Charge transfer with four strictly correlated electrons on 9 sites of a triangular lattice

A finite lattice model has four electrons, at most one per site. Along two unit vectors at 60°, the sites are A (1,0), B (2,0), C (0,1), D (1,1), E (2,1), F (0,2), G (1,2), H (2,2), J (0,3):

   A B
  C D E
   F G H
    J

The softened Coulomb pair energy 180/(r + 1) is rounded to w = 90, 66, 60, 49 at squared distances r² = 1, 3, 4, 7. For 0 ≤ x ≤ 0.9 the mean occupations are ρ = A 0.5, B 0.2, C 1 − x, D 0.4, E 0.1 + x, F 0.7, G 0.3, H 0.2, J 0.6. A plan is a mixture of configurations (lists of occupied sites) with these means, and V(x) is the least mean repulsion of any plan.

The pair energies are
   B  C  D  E  F  G  H  J
A 90 90 90 66 66 60 49 49
B    66 90 90 60 66 60 49
C       90 60 90 66 49 60
D          90 90 90 66 66
E             66 90 90 60
F                90 60 90
G                   90 90
H                      66

Lower bounds. For a potential u on the sites, let c be the least of repulsion minus summed u over the 126 configurations. Averaging over a plan gives V(x) ≥ c + Σ u_i ρ_i(x), a line of slope u_E − u_C. Each u below is optimal at the stated x, and a configuration that attains c is in brackets.
1. At x = 0, u = (48, 18, 83, 89, 29, 89, 58, 0, 41) has c = 445 − 261 = 184 (ACDJ) and Σuρ = 253.4 − 54x, so V ≥ 437.4 − 54x.
2. At x = 0.9, u = (0, 18, 5, 65, 59, 41, 58, 17, 17) has c = 421 − 141 = 280 (ADEJ) and Σuρ = 100.2 + 54x, so V ≥ 380.2 + 54x.
3. Lines 1 and 2 cross at x ≈ 0.53, where u = (7, 12, 24, 65, 29, 53, 53, 0, 12) has c = 421 − 125 = 296 (ADFH) and Σuρ = 119 + 5x, so V ≥ 415 + 5x.
4. Lines 1 and 3 cross at x ≈ 0.38, where u = (42, 18, 66, 83, 29, 78, 58, 0, 30) has c = 385 − 167 = 218 (ACEJ) and Σuρ = 216.7 − 37x, so V ≥ 434.7 − 37x.
5. Lines 2 and 3 cross at x ≈ 0.71, where u = (0, 18, 17, 65, 54, 53, 65, 24, 24) has c = 438 − 172 = 266 (AEFG) and Σuρ = 127.8 + 37x, so V ≥ 393.8 + 37x.
6. Lines 1 and 4 cross at x ≈ 0.16, where u = (42, 18, 71, 83, 29, 83, 58, 0, 35) has c = 385 − 177 = 208 (ACEJ) and Σuρ = 228.2 − 42x, so V ≥ 436.2 − 42x.
7. Lines 3 and 4 cross at x ≈ 0.47, where u = (30, 6, 53, 71, 29, 65, 59, 0, 18) has c = 385 − 130 = 255 (ACEJ) and Σuρ = 174.5 − 24x, so V ≥ 429.5 − 24x.
8. Lines 3 and 5 cross at x ≈ 0.66, where u = (0, 17, 24, 65, 46, 60, 65, 17, 24) has c = 438 − 171 = 267 (AEFG) and Σuρ = 137.3 + 22x, so V ≥ 404.3 + 22x.
9. Lines 3 and 8 cross at x ≈ 0.63, where u = (0, 12, 24, 65, 36, 60, 60, 7, 19) has c = 438 − 156 = 282 (AEFG) and Σuρ = 128.8 + 12x, so V ≥ 410.8 + 12x.

Upper bounds. At both ends, and wherever the highest line changes, a plan attains it:
x = 0: 0.3 ACFG + 0.2 ACDJ + 0.2 BCFJ + 0.1 CDFH + 0.1 CDHJ + 0.1 CEFJ costs 0.3·462 + 0.2·445 + 0.2·415 + 0.1·445 + 0.1·397 + 0.1·426 = 437.4.
Lines 1 and 6, x = 1.2/12 = 0.1: 0.3 ACFG + 0.2 BCFJ + 0.2 CDEJ + 0.1 ACFH + 0.1 ADFJ + 0.1 CDHJ costs 0.3·462 + 0.2·415 + 0.2·426 + 0.1·404 + 0.1·451 + 0.1·397 = 432.
Lines 6 and 4, x = 1.5/5 = 0.3: 0.2 AEFJ + 0.2 BCFG + 0.2 CDEJ + 0.1 ACFG + 0.1 ACFH + 0.1 ADFJ + 0.1 CDHJ costs 0.2·397 + 0.2·438 + 0.2·426 + 0.1·462 + 0.1·404 + 0.1·451 + 0.1·397 = 423.6.
Lines 4 and 7, x = 5.2/13 = 0.4: 0.3 AEFJ + 0.2 BCFG + 0.2 CDEJ + 0.1 ACFG + 0.1 ADFH + 0.1 CDHJ costs 0.3·397 + 0.2·438 + 0.2·426 + 0.1·462 + 0.1·421 + 0.1·397 = 419.9.
Lines 7 and 3, x = 14.5/29 = 0.5: 0.3 AEFJ + 0.2 BCFG + 0.2 CDEJ + 0.1 ADFH + 0.1 AEFG + 0.1 CDHJ costs 0.3·397 + 0.2·438 + 0.2·426 + 0.1·421 + 0.1·438 + 0.1·397 = 417.5.
Lines 3 and 9, x = 4.2/7 = 0.6: 0.3 AEFJ + 0.2 AEFG + 0.2 CDEJ + 0.1 BCFG + 0.1 BDFH + 0.1 CDHJ costs 0.3·397 + 0.2·438 + 0.2·426 + 0.1·438 + 0.1·426 + 0.1·397 = 418.
Lines 9 and 8, x = 6.5/10 = 0.65: 0.25 AEFG + 0.25 AEFJ + 0.2 CDEJ + 0.1 BDFH + 0.05 BCFH + 0.05 BCGJ + 0.05 CDHJ + 0.05 DEFJ costs 0.25·438 + 0.25·397 + 0.2·426 + 0.1·426 + 0.05·385 + 0.05·397 + 0.05·397 + 0.05·462 = 418.6.
Lines 8 and 5, x = 10.5/15 = 0.7: 0.3 AEFG + 0.3 CDEJ + 0.2 AEFJ + 0.1 BDFH + 0.1 BFHJ costs 0.3·438 + 0.3·426 + 0.2·397 + 0.1·426 + 0.1·385 = 419.7.
Lines 5 and 2, x = 13.6/17 = 0.8: 0.3 AEFG + 0.2 AEFJ + 0.2 CDEJ + 0.1 BDHJ + 0.1 BEFJ + 0.1 DEFH costs 0.3·438 + 0.2·397 + 0.2·426 + 0.1·397 + 0.1·415 + 0.1·462 = 423.4.
x = 0.9: 0.3 AEFG + 0.2 BEFJ + 0.1 ADEJ + 0.1 AEFJ + 0.1 CDEJ + 0.1 DEFH + 0.1 DEHJ costs 0.3·438 + 0.2·415 + 0.1·421 + 0.1·397 + 0.1·426 + 0.1·462 + 0.1·438 = 428.8.
Mixing neighbouring plans attains it in between, so V is exact throughout. Its greatest sag below its end-to-end chord is 15.12, and relative to that the largest gap was 59% with 2 lines, 25% with 3, 10% with 4, 5.9% with 5 or 6, 3.7% with 7 and 1.4% with 8.

At a kink two potentials are optimal, so their difference stops a combination of counts n from fluctuating:
x | slope | in every optimal plan
0.1 | −54 → −42 | n(BEGH) − n(C) = 0
0.3 | −42 → −37 | n(CFJ) = 2
0.4 | −37 → −24 | 13n(G) + 12n(EH) − n(CF) = 11, and also n(EGH) = 1
0.5 | −24 → 5 | 12n(B) + 6n(EH) − 6n(F) − 17n(A) − 23n(C) = −17, and also n(AC) = 1
0.6 | 5 → 12 | 2n(A) + n(BCD) = 2
0.65 | 12 → 22 | 2n(EH) + n(BGJ) = 3
0.7 | 22 → 37 | 8n(E) + 7n(H) + n(B) − 7n(CF) = 1, and also n(BE) = 1
0.8 | 37 → 54 | 12n(E) + 7n(ABD) − 5n(CF) = 14, and also n(ABDE) = 2
For any bias b between −24 and 5, V(x) − bx is least at x = 0.5.